Where Temple's bound loses for ¹Σ⁺, ³Σ⁺ and ³Π in two electrons on charges 1, 1, 1/2 and 1 (line, R = 2 bohr)

Two electrons move in the continuum around fixed point charges: X(1), X(2), X(3) and X(4) lie on a line in that order, with spacing R, where R = 2. In atomic units Ĥ = h₁ + h₂ + 1/r₁₂, with h = −∇²/2 − 1/r_X(1) − 1/r_X(2) − (1/2)/r_X(3) − 1/r_X(4). Energies omit the Coulomb energy among the centres, 2·(1/2)/2 + 1/2 + (1/2)/4 + 1/4 + 1/6 ≈ 1.542. The point group is C∞v, of whose rotations about the z axis only multiples of 45° are used to sort the states. In each of the sectors ¹Σ⁺ (totally symmetric), ³Σ⁺ and ³Π (transforming like x), the levels are E₀ ≤ E₁ ≤ …, with each multiplet counted once. How is a trial function's residual spread over kinetic energy, and what does weighting it gain?

Bounds are rounded outwards (lower ones and ρ down, upper ones up), and gaps and percentages come from the printed numbers. Gaps, w and w·m are rounded up, and shares of ‖r‖² down.

Certified lower bounds on the levels of h include −1.5229 (1σ), −1.2381 (2σ), −1.0407 (3σ), −0.7978 (1π) and −0.6140 (2π). Their sums bound the levels of Ĥ, as the repulsion is positive. Bazley's projection, 1/r₁₂ ≥ (Q r₁₂ Q)⁻¹ with Q spanned by the pairs of 38 orbitals, restores part of it:

sector | some low configurations without repulsion | Bazley's E₀ ≥ | Bazley's E₁ ≥
¹Σ⁺ | (1σ)² −3.0458, 1σ 2σ −2.7610, 1σ 3σ −2.5636 | −2.5541 | −2.3952
³Σ⁺ | 1σ 2σ −2.7610, 1σ 3σ −2.5636, 2σ 3σ −2.2788 | −2.4930 | −2.2302
³Π | 1σ 1π −2.3207, 1σ 2π −2.1369, 2σ 1π −2.0359 | −2.0120 | −1.8853

For a normalized ψ of K symmetrized correlated Gaussians, λ = ⟨Ĥ⟩ is an upper bound and r = (Ĥ − λ)ψ is the residual. If λ < ρ ≤ E₁, then (Ĥ − E₀)(Ĥ − ρ) ≥ 0, which gives Temple's E₀ ≥ λ − ‖r‖²/(ρ − λ). Even with half its kinetic energy, h is certified to stay above −2.2. So with T the electrons' kinetic energy and any s > 0, Ĥ + c ≥ (T + s)/2 for c = 4.4 + s/2. Dividing the product by Ĥ + c discounts the residual's short wavelengths, and gives the weighted bound E₀ ≥ λ − μ(ρ + c)/(ρ − λ) for a certified μ ≥ 2⟨r|(T + s)⁻¹|r⟩. Both norms are rounded up far enough to cover the rounding of λ.

Both norms come from m(t) = ⟨r|exp(−tT)|r⟩, in which kinetic energies above about 1/t are damped: ‖r‖² = m(0), and μ must be at least 2∫exp(−st)m(t)dt over t > 0. That integrand is convex, so trapezoids overestimate it, and any μ ≥ Σ w·m will do. The weight w is exp(−st) times the lengths of the intervals beside t, with 2/s for the unbounded one. Each sector's first table has m for several bases, and that sum for the largest, all rounded up. Its second compares some smaller bases' gaps with their error, estimated by the height δ of their λ above the best one.

¹Σ⁺ has ρ = −2.396, s = 1 and c = 4.9:

t | m, K = 16 | m, K = 64 | m, K = 256 | w | w·m
0 | 0.411 | 0.117 | 0.0181 | 2.00×10⁻⁵ | 3.62×10⁻⁷
2×10⁻⁵ | not computed | not computed | 0.00411 | 0.000100 | 4.11×10⁻⁷
0.0001 | not computed | not computed | 0.00143 | 0.000480 | 6.87×10⁻⁷
0.0005 | not computed | 0.0335 | 0.000460 | 0.00190 | 8.74×10⁻⁷
0.002 | 0.233 | 0.0142 | 0.000154 | 0.00949 | 1.47×10⁻⁶
0.01 | 0.113 | 0.00491 | 4.57×10⁻⁵ | 0.0476 | 2.18×10⁻⁶
0.05 | 0.0323 | 0.00119 | 1.14×10⁻⁵ | 0.181 | 2.07×10⁻⁶
0.2 | 0.00773 | 0.000229 | 2.07×10⁻⁶ | 0.778 | 1.62×10⁻⁶
1 | 0.000694 | 1.95×10⁻⁵ | 1.37×10⁻⁷ | 1.04 | 1.43×10⁻⁷

The sum is at most 9.82×10⁻⁶. With μ = 9.82×10⁻⁶ and λ = −2.545923 the gap is 9.82×10⁻⁶·2.504/0.149923 ≤ 0.000165, against Temple's 0.0181/0.149923 ≤ 0.121. So E₀ ∈ [−2.546088, −2.545923].

K | λ | δ | ‖r‖² | μ | Temple gap/δ | weighted gap/δ
4 | −2.469 | 0.0769 | 0.617 | 0.113 | 110 | 50
8 | −2.510 | 0.0359 | 0.536 | 0.0599 | 131 | 37
16 | −2.535 | 0.0109 | 0.411 | 0.0211 | 271 | 35
32 | −2.5436 | 0.00232 | 0.236 | 0.00536 | 689 | 39

³Σ⁺ has ρ = −2.231, s = 1 and c = 4.9:

t | m, K = 16 | m, K = 64 | m, K = 256 | w | w·m
0 | 0.358 | 0.0967 | 0.0139 | 2.00×10⁻⁵ | 2.78×10⁻⁷
2×10⁻⁵ | not computed | not computed | 0.00187 | 0.000100 | 1.87×10⁻⁷
0.0001 | not computed | not computed | 0.000667 | 0.000480 | 3.21×10⁻⁷
0.0005 | not computed | 0.0188 | 0.000202 | 0.00190 | 3.84×10⁻⁷
0.002 | 0.164 | 0.00733 | 7.13×10⁻⁵ | 0.00949 | 6.77×10⁻⁷
0.01 | 0.0647 | 0.00221 | 2.14×10⁻⁵ | 0.0476 | 1.02×10⁻⁶
0.05 | 0.0183 | 0.000574 | 5.48×10⁻⁶ | 0.181 | 9.92×10⁻⁷
0.2 | 0.00504 | 0.000124 | 1.07×10⁻⁶ | 0.778 | 8.33×10⁻⁷
1 | 0.000484 | 1.08×10⁻⁵ | 7.07×10⁻⁸ | 1.04 | 7.36×10⁻⁸

The sum is at most 4.77×10⁻⁶. With μ = 4.77×10⁻⁶ and λ = −2.4908202 the gap is 4.77×10⁻⁶·2.669/0.2598202 ≤ 0.0000490, against Temple's 0.0139/0.2598202 ≤ 0.0535. So E₀ ∈ [−2.4908692, −2.4908202].

K | λ | δ | ‖r‖² | μ | Temple gap/δ | weighted gap/δ
4 | −2.435 | 0.0558 | 0.678 | 0.0825 | 60 | 19
8 | −2.467 | 0.0238 | 0.504 | 0.0389 | 90 | 18
16 | −2.4842 | 0.00662 | 0.358 | 0.0132 | 214 | 21
32 | −2.4894 | 0.00142 | 0.205 | 0.00322 | 559 | 23
64 | −2.49063 | 0.000190 | 0.0967 | 0.000471 | 1960 | 25

³Π has ρ = −1.886, s = 1 and c = 4.9 (its Gaussians also reach ³Φ, which Bazley's bound puts above −1.8409):

t | m, K = 16 | m, K = 64 | m, K = 256 | w | w·m
0 | 0.187 | 0.0554 | 0.0102 | 0.000100 | 1.02×10⁻⁶
0.0001 | not computed | not computed | 0.000965 | 0.000500 | 4.83×10⁻⁷
0.0005 | not computed | 0.0121 | 0.000384 | 0.00190 | 7.30×10⁻⁷
0.002 | 0.0824 | 0.00493 | 0.000175 | 0.00949 | 1.67×10⁻⁶
0.01 | 0.0324 | 0.00190 | 6.78×10⁻⁵ | 0.0476 | 3.23×10⁻⁶
0.05 | 0.0115 | 0.000712 | 2.35×10⁻⁵ | 0.181 | 4.26×10⁻⁶
0.2 | 0.00383 | 0.000211 | 6.86×10⁻⁶ | 0.778 | 5.34×10⁻⁶
1 | 0.000444 | 1.92×10⁻⁵ | 8.43×10⁻⁷ | 1.04 | 8.77×10⁻⁷

The sum is at most 1.77×10⁻⁵. With μ = 1.77×10⁻⁵ and λ = −2.009285 the gap is 1.77×10⁻⁵·3.014/0.123285 ≤ 0.000433, against Temple's 0.0102/0.123285 ≤ 0.0828. So E₀ ∈ [−2.009718, −2.009285].

K | λ | δ | ‖r‖² | μ | Temple gap/δ | weighted gap/δ
2 | −1.924 | 0.0853 | 0.374 | 0.0869 | 115 | 81
4 | −1.971 | 0.0383 | 0.356 | 0.0450 | 109 | 42
8 | −1.994 | 0.0153 | 0.262 | 0.0239 | 159 | 44
16 | −2.0045 | 0.00479 | 0.187 | 0.00824 | 329 | 44
32 | −2.0082 | 0.00109 | 0.105 | 0.00211 | 788 | 48

At most 2.72 m(t) of ‖r‖² can lie at kinetic energies T < 1/t, so the rest lies higher. That share is shown for the largest basis, using a lower bound on its ‖r‖². The table also gives the factors by which the error and the two norms fall as K grows, and the enclosure's width relative to the ionization energy (the ion's ground energy, from a separate trial function, less this level's upper bound: −1.522 + 2.545 = 1.023 for ¹Σ⁺, −1.522 + 2.490 = 0.968 for ³Σ⁺, −1.522 + 2.009 = 0.487 for ³Π).

sector | share of ‖r‖² | K | δ falls by | μ by | ‖r‖² by | width | seconds for the largest basis
¹Σ⁺ | 1 − 2.72·0.00143/0.0180 ≥ 78% at T > 10000 | 8 → 32 | 15 | 11 | 2.3 | 0.016% | 22
³Σ⁺ | 1 − 2.72·0.000667/0.0137 ≥ 86% at T > 10000 | 16 → 64 | 35 | 28 | 3.7 | 0.0051% | 21
³Π | 1 − 2.72·0.000965/0.0101 ≥ 74% at T > 10000 | 8 → 32 | 14 | 11 | 2.5 | 0.089% | 38